Seven quantum particles joined as a network of 11 bonds: bounds from springs

Seven distinguishable particles of mass 1 move in the two-dimensional continuum at zero total momentum. They are bonded along 12, 15, 16, 17, 23, 26, 27, 34, 36, 37, 45, and H = Σpᵢ²/2mᵢ + Σ_bonds v(r), with ħ = 1. Bound the ground-state energy E for v = ln r and v = r⁶.

Bounds are rounded outwards (lower ones down, upper ones up), and the constants in their formulas in the safe direction. Percentages come from the printed numbers.

If the kinetic energy is at least Σap², with each p conjugate to its bond, then E is at least the sum of the lowest levels e(a) of ap² + v. The naive split divides each particle's 1/2m equally among its bonds. Any springs kr²/2 on the bonds give a split that wastes nothing: if their ground state has ⟨r²⟩ = D on a bond, then a = kD²/2 and p = Σₗ⟨rₗ·r⟩pₗ/⟨r²⟩ (optimized Hall–Post). In the tables D, a and e are rounded down in turn, and sums count each bond of a row. For k = 1 the normal modes' z = ω² solve (z − 3)(z − 5)(z² − 7z + 7)(z² − 7z + 11) = 0, and are 1.21, 2.38, 3, 4.62, 5, 5.79, so Σω = ΣD ≈ 11.17.
bonds | naive a | D | a
12, 23 | 1/8 + 1/8 = 1/4 | 0.91951 | 0.42274
15, 34 | 1/8 + 1/4 = 3/8 | 1.13753 | 0.64698
16, 17, 36, 37 | 1/8 + 1/6 = 7/24 | 0.98458 | 0.48469
26, 27 | 1/8 + 1/6 = 7/24 | 0.95949 | 0.46031
45 | 1/4 + 1/4 = 1/2 | 1.19493 | 0.71392

For v = ln r, scaling gives e(a) ≥ 0.526508 + (ln a)/2. The best springs obey k ∝ 1/D, solved by iteration (0.07 s) and rounded.
bond | naive e | e at k = 1 | tuned k | D | a | e
12 (×2) | −0.1667 | 0.0960 | 1 | 0.94250 | 0.44415 | 0.1207
15 (×2) | 0.0360 | 0.3087 | 0.71 | 1.33151 | 0.62938 | 0.2949
16 (×4) | −0.0896 | 0.1643 | 0.92 | 1.02613 | 0.48435 | 0.1640
26 (×2) | −0.0896 | 0.1385 | 0.96 | 0.98172 | 0.46261 | 0.1410
45 | 0.1799 | 0.3580 | 0.65 | 1.45359 | 0.68670 | 0.3385
Summing over bonds gives E ≥ −0.6191 (naive), 2.1016 (k = 1) and 2.1077 (tuned k). Parabolas α + 1.12 kr²/2 that touch v lie above it, so envelope theory gives Σα + Σω ≤ −5.3578 + 10.3817 × √1.12, and E ≤ 5.6292. A Gaussian with variances sD has ⟨H⟩ ≤ 2.5955/s + 5.5 ln s + 1.0849, so E ≤ 2.4546 at s = 0.472. Write it as exp(−ρ²/4s). Any function of this hyperradius ρ sees at most −0.86517∇² + 11 ln ρ − 12.111 in 12 dimensions, the operator that reproduces those terms, so E ≤ 2.3799.
Thus 2.1077 ≤ E ≤ 2.3799. Relative to ⟨T⟩ = 5.5, the three splits fall short by 55%, 5.1% and 4.9%, and the envelope misses by 59%. Tuning the springs closes 2% of the gap left at k = 1.

For v = r⁶, scaling gives e(a) ≥ 2.60938 a^(3/4). The best springs obey k ∝ D², solved by iteration (0.06 s) and rounded.
bond | naive e | e at k = 1 | tuned k | D | a | e
12 (×2) | 0.922 | 1.3680 | 0.74 | 1.03813 | 0.39875 | 1.3093
15 (×2) | 1.250 | 1.8823 | 0.95 | 1.17810 | 0.65926 | 1.9091
16 (×4) | 1.035 | 1.5157 | 0.82 | 1.08957 | 0.48673 | 1.5205
26 (×2) | 1.035 | 1.4582 | 0.8 | 1.07667 | 0.46368 | 1.4662
45 | 1.551 | 2.0266 | 1 | 1.20833 | 0.73003 | 2.0608
Summing over bonds gives E ≥ 12.105 (naive), 17.5064 (k = 1) and 17.5120 (tuned k). Parabolas α + 2.95 kr²/2 that touch v lie below it, so envelope theory gives Σα + Σω ≥ −5.879 + 10.279 × √2.95, and E ≥ 11.775. A Gaussian with variances sD has ⟨H⟩ ≤ 2.5700/s + 717.24 s³, so E ≤ 18.433 at s = 0.186. Functions of its hyperradius see at most −0.85667∇² + 0.26684 ρ⁶ in 12 dimensions, so E ≤ 18.122.
Thus 17.5120 ≤ E ≤ 18.122. Relative to the best upper bound, the three splits fall short by 33%, 3.4% and 3.4%, and the envelope misses by 35%. Tuning the springs closes under 1% of the gap left at k = 1.